An entropy bound for a polygonal well

A particle in the plane has H = −∇² + N (ħ²/2m = 1), where N = max[|y − 4x|, |−3x − 3y|, |3x − 3y|]. Enclose its lowest energy E₀.

Bounds are rounded outwards (lower ones down, upper ones up). Percentage gaps come from the rounded numbers as printed.

Cut the polygon N ≤ 1 into triangles from the origin, which come in opposite pairs. Half of the polygon's sides are
  y − 4x = 1 from (−2/9, 1/9) to (−4/15, −1/15): area 1/45, |∇N|² = 17
  −3x − 3y = 1 from (−4/15, −1/15) to (0, −1/3): area 2/45, |∇N|² = 18
  3x − 3y = 1 from (0, −1/3) to (2/9, −1/9): area 1/27, |∇N|² = 18
So its area is A = 2(1/45 + 2/45 + 1/27) = 28/135, and |∇N|² has the mean μ = 2(17/45 + 4/5 + 2/3)/(28/135) = 249/14.

The logarithmic Sobolev inequality and Gibbs's principle give βE₀ ≥ 2 + ln(πβ/Z) for every β > 0, where Z = ∫exp(−βN) = 2A/β². The best β makes the right side 3. The logarithmic Sobolev bound is E₀ ≥ 3(π/(2eA))^(1/3) = 3(135π/(56e))^(1/3) > 4.22.

The state exp(−aN²/2) has the energy μa + √(π/(4a)). The best width of the trial state gives E₀ ≤ 3(πμ/16)^(1/3) = 3(249π/224)^(1/3) < 4.56.

So 4.22 ≤ E₀ ≤ 4.56, a gap of 7.5% of the upper bound. A grid gives about 4.32 (uncertified).